Young-diagram inequalities for an SU(3) strip with four sites and one heptagon per cell

For each n ∈ ℤ, the sites aₙ, bₙ, cₙ and dₙ have three states (colours), P swaps two sites, and

H = Σₙ [3 [P(aₙ, bₙ) + P(aₙ, dₙ) + P(cₙ, aₙ₊₁)] + 2 [P(bₙ, bₙ₊₁) + P(dₙ, cₙ₊₁)]].

Bound the ground-state energy per cell, e, in exact rationals.

Bounds are rounded outwards (lower ones down, upper ones up), but values after ≈ are rounded to the nearest. The gap and percentages come from the printed bounds.

Averaged over n, let x = ⟨P(aₙ, bₙ)⟩, y = ⟨P(aₙ, dₙ) + P(cₙ, aₙ₊₁)⟩/2, z = ⟨P(bₙ, bₙ₊₁)⟩ and u = ⟨P(dₙ, cₙ₊₁)⟩, so that e = 3x + 6y + 2z + 2u. A block here is two groups of sites, with one coupling inside each and one between them. The sum P(A) of all swaps in a group equals Σ(column − row) over the boxes of its Young diagram, which has at most three rows and is written by row lengths. The swaps across are P(A; B) = P(A ∪ B) − P(A) − P(B), and α⊗β → γ gives the diagrams of A, B and A ∪ B. A block's lowest level, averaged over its images under the lattice's symmetries, is a linear inequality on the means, and a linear program combines these.

Single bonds give x ≥ −1, y ≥ −1, z ≥ −1 and u ≥ −1, so e ≥ −3 − 6 − 2 − 2 = −13. Such blocks of three gain nothing in x, y, z and u alone.

Blocks of four sites:
- P(c₁, b₂, d₂; a₂) is least for [21]⊗[1] → [211], at −2 − 0 = −2, so x + 2y ≥ −2 (the last optimum had −3).
- P(b₁, a₂, b₃; b₂) is least for [21]⊗[1] → [211], at −2 − 0 = −2, so x + 2z ≥ −2 (was −3).
Then e = 2(x + 2y) + (x + 2z) + 2y + 2u ≥ −4 − 2 − 2 − 2 = −10. An optimal point is x = 0, y = −1, z = −1, u = −1. Such blocks of five or six gain nothing in x, y, z and u alone.

Bring in the uncoupled p = ⟨P(aₙ, cₙ₊₁) + P(dₙ, aₙ₊₂)⟩/2, which must cancel in the end:
- P(c₁, b₂, d₂, c₃; a₂) is least for [22]⊗[1] → [221], at −2 − 0 = −2, tied with [31]⊗[1] → [311], so x + 2y + p ≥ −2.
- 2P(d₁, a₃; c₂) − P(d₁, a₃) is least for [11]⊗[1] → [111], at 2(−3 + 1) − (−1) = −3, tied with [2]⊗[1] → [21], so 2y + 2u − p ≥ −3.
Then e = (x + 2y) + (x + 2y + p) + (x + 2z) + (2y + 2u − p) ≥ −2 − 2 − 2 − 3 = −9. An optimal point is x = −1, y = −1/2, z = −1/2, u = −1, p = 0.

All two-group blocks of up to six among nine consecutive sites (ordered a₁, b₁, c₁, d₁, a₂, …), with 21 unknowns, give e ≥ −8.8479 from 13 inequalities, a separate certificate that is not printed. The uncoupled p was picked with hindsight, by trying subsets of the means in this program's certificate.

From above, take products of antisymmetrized blocks. A swap is −1 inside one, and between blocks its mean is the chance of equal colours. Periods of 1, 2 and 3 cells were searched.
- Single sites, repeated every two cells: give colour 1 to a₁, c₁, b₂, colour 2 to b₁, d₁, a₂ and colour 3 to c₂, d₂. Then x = 0, y = 0, z = 0 and u = 0, so e ≤ 0.
- Pairs, repeated every two cells: antisymmetrize a₁b₁ in colours {1, 2}, c₁a₂ in colours {1, 2} and d₁c₂ in colours {1, 3}; give colour 3 to b₂, d₂. Then x = (−1 + 0)/2 = −1/2, y = (−1 + 2×1/4 + 0)/4 = −1/8, z = 0 and u = (−1 + 0)/2 = −1/2, so e ≤ −13/4 = −3.25.
- Up to three sites, repeated every three cells: antisymmetrize b₁b₂b₃ in a singlet, c₁a₂d₂ in a singlet, c₂a₃d₃ in a singlet and c₃a₄d₄ in a singlet. Then x = 1/3, y = −1, z = (−2×1 + 1/3)/3 = −5/9 and u = 1/3, so e ≤ −49/9 ≈ −5.4444.

Numerically, weighted clusters of 9 sites certify e ≥ −8.610 (0.3 s for the best cluster tried), and a matrix-product state of bond dimension 32 certifies e ≤ −6.648 (5 s). The gap between the rational bounds −8.8479 (from all two-group blocks) and −49/9 is 3.40, about 31% of the best upper bound's depth below the infinite-temperature energy of 13/3.

The matrix-product state has x = −0.523, y = −0.530, z = −0.275, u = −0.674 and p = 0.165 (uncertified).